A quantum Hall bilayer at total filling 1/2 of the n = 2 Landau level, with bare Coulomb repulsion

Spin-polarized electrons, half in each of two infinite planes, are confined to the n = 2 Landau level, at total filling ν = 1/2, with no tunnelling. Lengths are in magnetic lengths ℓ, and energies in e²/ℓ. The pair potential is v(r) = 1/r, with transform v̂(k) = 2π/k. The level's form factor is F = 1 − x + (1/8)x², with x = k². Between the layers it is v_o = v(√(r² + d²)), for separations d = 0.4, 1 and 4. We bound ε, the least interaction energy per particle less the uniform mean field, in this projected model.

Bounds are rounded outwards: lower ones and their terms down, and upper ones (the trial states' energies) up. Gaps and percentages come from the printed numbers.

A particle has on average aₘ ≥ 0 partners of relative angular momentum m in its own layer, and bₘ ≥ 0 in the other. The guiding centres Rⱼ have three nonnegative structure factors s = ⟨|Σⱼσⱼ exp(ik·Rⱼ)|²⟩/N, averaged over angles. In s₊, σ = 1 and the mean density's peak is removed; in s₋, σ = ±1 by layer; and in sₓ, σ flips the layer. With [f] = ∫s f exp(−x/2) dx, x = k² and Laguerre's Lₘ(x),

aₘ = 1/2 − 2(−1)ᵐ + ([Lₘ]₊ + [Lₘ]₋)/2, bₘ = 1/2 + ([Lₘ]₊ − [Lₘ]₋)/2, [Lₘ]ₓ = (−1)ᵐ(2 − bₘ).

The last relation holds because swapping a pair's labels is, by the statistics, swapping its positions. Likewise aₘ = 0 for even m. With U_± = F²(v̂ ± v̂_o)/(8π), ε = ε₀ + ([U₊]₊ + [U₋]₋)/2, where ε₀ = −½∫(U₊ + U₋) exp(−x/2) dx = −0.40146, rounded down. Since s ≥ 0, any W ≤ U has [W] ≤ [U], and any Y ≥ 0 has [Y] ≥ 0. A certificate is a W whose moment the constraints bound from below. Interval arithmetic proves each inequality for all x > 0.

d = 0.4.
W₊ = 0.038L₀ − 0.00005L₁ + 0.02335L₂ + 0.00315L₃ + 0.03385L₄ + 0.00485L₅ = 0.10315 − 0.21575x + 0.2844x²/2 − 0.18705x³/6 + 0.0581x⁴/24 − 0.00485x⁵/120 ≤ U₊
W₋ = 0.0252L₀ + 0.00005L₁ + 0.01515L₂ + 0.00325L₃ + 0.02215L₄ + 0.00255L₅ = 0.06835 − 0.14145x + 0.1833x²/2 − 0.11735x³/6 + 0.0349x⁴/24 − 0.00255x⁵/120 ≤ U₋
Y = 0.0002L₀ − 0.0001L₁ + 0.0001L₂ − 0.0001L₃ + 0.0001L₄ − 0.0001L₅ = 0.0001 + 0.0003x − 0.0006x²/2 + 0.0007x³/6 − 0.0004x⁴/24 + 0.0001x⁵/120 ≥ 0

x | 0.5 | 1.2 | 1.4 | 2.3 | 5.1 | 7.2 | 9.7 | 12.8
U₊ | 0.1750 | 0.0002 | 0.0082 | 0.1039 | 0.1121 | 0.0098 | 0.9687 | 6.523
W₊ | 0.0271 | 0.0001 | 0.0034 | 0.0450 | 0.0643 | 0.0091 | 0.8981 | 6.358
U₋ | 0.0246 | 0.00003 | 0.0019 | 0.0306 | 0.0474 | 0.0048 | 0.5358 | 4.006
W₋ | 0.0182 | −0.0002 | 0.0018 | 0.0292 | 0.0468 | −0.0023 | 0.5181 | 3.990
Y | 0.0002 | 0.0002 | 0.0002 | 0.0002 | 0.0009 | 0.0016 | 0.0053 | 0.0384

So [W₊]₊ + [W₋]₋ − [Y]ₓ = 0.2864 − 0.2063ν + 0.013b₀ + 0.0083b₂ + 0.0064a₃ + 0.0118b₄ + 0.0074a₅ + 0.0024b₅, and ε ≥ −0.40146 + 0.09162 = −0.30984.

d = 1.
W₊ = 0.0385L₀ + 0.022L₂ + 0.0075L₃ + 0.0315L₄ + 0.0055L₅ = 0.105 − 0.22x + 0.2885x²/2 − 0.1885x³/6 + 0.059x⁴/24 − 0.0055x⁵/120 ≤ U₊
W₋ = 0.0375L₀ + 0.021L₂ + 0.0075L₃ + 0.0305L₄ + 0.0055L₅ = 0.102 − 0.214x + 0.2815x²/2 − 0.1845x³/6 + 0.058x⁴/24 − 0.0055x⁵/120 ≤ U₋
Y = 0.001L₀ ≥ 0

x | 0.5 | 1.2 | 1.3 | 2.5 | 5.3 | 6.3 | 9.5 | 13.1
U₊ | 0.1490 | 0.0001 | 0.0023 | 0.0985 | 0.0743 | 0.0124 | 0.6562 | 6.202
W₊ | 0.0273 | −0.0006 | 0.0006 | 0.0572 | 0.0618 | 0.0064 | 0.5745 | 6.066
U₋ | 0.0506 | 0.0001 | 0.0012 | 0.0649 | 0.0608 | 0.0105 | 0.5986 | 5.878
W₋ | 0.0265 | −0.0004 | 0.0008 | 0.0561 | 0.0587 | 0.0033 | 0.5448 | 5.812
Y | 0.0010 | 0.0010 | 0.0010 | 0.0010 | 0.0010 | 0.0010 | 0.0010 | 0.0010

So [W₊]₊ + [W₋]₋ − [Y]ₓ = 0.308 − 0.21ν + 0.002b₀ + 0.001b₂ + 0.015a₃ + 0.001b₄ + 0.011a₅, and ε ≥ −0.40146 + 0.10150 = −0.29996.

d = 4.
W₊ = 0.0412L₀ + 0.0226L₂ + 0.00895L₃ + 0.03235L₄ + 0.00595L₅ = 0.11105 − 0.2312x + 0.30305x²/2 − 0.19785x³/6 + 0.0621x⁴/24 − 0.00595x⁵/120 ≤ U₊
W₋ = W₊ ≤ U₋

x | 0.5 | 1.2 | 2.5 | 4 | 5.5 | 5.6 | 9.3 | 13.6
U₊ | 0.1057 | 0.0001 | 0.0818 | 0.1250 | 0.0551 | 0.0489 | 0.5170 | 7.502
W₊ | 0.0294 | 0.0001 | 0.0611 | 0.1119 | 0.0550 | 0.0488 | 0.4490 | 7.495
U₋ | 0.0939 | 0.0001 | 0.0815 | 0.1250 | 0.0551 | 0.0488 | 0.5170 | 7.502

So [W₊]₊ + [W₋]₋ = 0.325 − 0.2221ν + 0.0179a₃ + 0.0119a₅, and ε ≥ −0.40146 + 0.10697 = −0.29449.

Upper bounds come from Hartree–Fock states. In a coherent one every electron is in the layers' even superposition, and in a staggered one each layer has its own shifted copy of the pattern.

State | d = 0.4 | d = 1 | d = 4
coherent uniform occupation | −0.1696 | −0.1517 | −0.1256
coherent stripes | −0.2732 (period 6.2) | −0.2482 (period 6.2) | −0.2024 (period 6.2)
coherent triangular Wigner crystal | −0.2580 | −0.2371 | −0.1940
coherent triangular crystal of 2-particle bubbles | −0.2655 | −0.2427 | −0.1984
coherent triangular crystal of 3-particle bubbles | −0.2730 | −0.2486 | −0.2027
coherent triangular crystal of 4-particle bubbles | −0.2714 | −0.2472 | −0.2019
staggered stripes | −0.2654 (period 11.9) | −0.2461 (period 6.3) | −0.2465 (period 6.1)
staggered triangular Wigner crystal | −0.2545 | −0.2524 | −0.2506
staggered square Wigner crystal | −0.2514 | −0.2520 | −0.2518
staggered square crystal of 2-particle bubbles | −0.2664 | −0.2631 | −0.2583

Optimized lower bounds follow, first from the pair constraints up to a given m, and last with one group of them left out.

Constraints | d = 0.4 | d = 1 | d = 4 | Time
s ≥ 0 alone | −0.4015 | −0.4015 | −0.4015 | –
m ≤ 1 | −0.4015 | −0.4015 | −0.4015 | 0.2 s
m ≤ 3 | −0.4015 | −0.4015 | −0.4015 | 0.3 s
m ≤ 5 | −0.3087 | −0.2963 | −0.2944 | 0.2 s
m ≤ 7 | −0.3079 | −0.2926 | −0.2883 | 0.3 s
m ≤ 11 | −0.3074 | −0.2921 | −0.2883 | 0.4 s
m ≤ 15 | −0.3074 | −0.2919 | −0.2881 | 0.6 s
m ≤ 19 | −0.3074 | −0.2919 | −0.2880 | 1 s
m ≤ 19 without the statistics' zeros | −0.3074 | −0.2922 | −0.2881 | –
m ≤ 18 without aₘ ≥ 0 | −0.3148 | −0.3089 | −0.3085 | –
m ≤ 19 without bₘ ≥ 0 | −0.3201 | −0.2939 | −0.2881 | –
m ≤ 19 without sₓ ≥ 0 | −0.3074 | −0.2919 | −0.2880 | –

With gaps relative to the best trial energy:
At d = 0.4, −0.3074 ≤ ε ≤ −0.2732 (13%).
At d = 1, −0.2919 ≤ ε ≤ −0.2631 (11%).
At d = 4, −0.2880 ≤ ε ≤ −0.2583 (11%).

The first amplitudes at the relaxations' optima are uncertified, and 0 means under 0.0005.

m | 0 | 1 | 2 | 3 | 4 | 5 | 6 | 7
pseudopotential Vₘ in a layer | 0.506 | 0.360 | 0.373 | 0.315 | 0.337 | 0.259 | 0.226 | 0.205
d = 0.4, Vₘ across | 0.441 | 0.350 | 0.334 | 0.303 | 0.288 | 0.251 | 0.223 | 0.203
d = 0.4, aₘ | 0 | 0.37 | 0 | 0 | 0 | 0 | 0 | 3.58
d = 0.4, bₘ | 0 | 1.78 | 0 | 0.63 | 0 | 0 | 1.24 | 0.59
d = 1, Vₘ across | 0.370 | 0.319 | 0.295 | 0.272 | 0.252 | 0.230 | 0.211 | 0.195
d = 1, aₘ | 0 | 0.55 | 0 | 0 | 0 | 0 | 0 | 0.63
d = 1, bₘ | 0 | 1.51 | 0 | 0.82 | 0 | 0 | 2.43 | 0
d = 4, Vₘ across | 0.197 | 0.187 | 0.179 | 0.171 | 0.164 | 0.157 | 0.151 | 0.145
d = 4, aₘ | 0 | 0.57 | 0 | 0 | 0 | 0 | 0 | 0
d = 4, bₘ | 0 | 0 | 1.67 | 1.56 | 0 | 0.62 | 0.002 | 0.56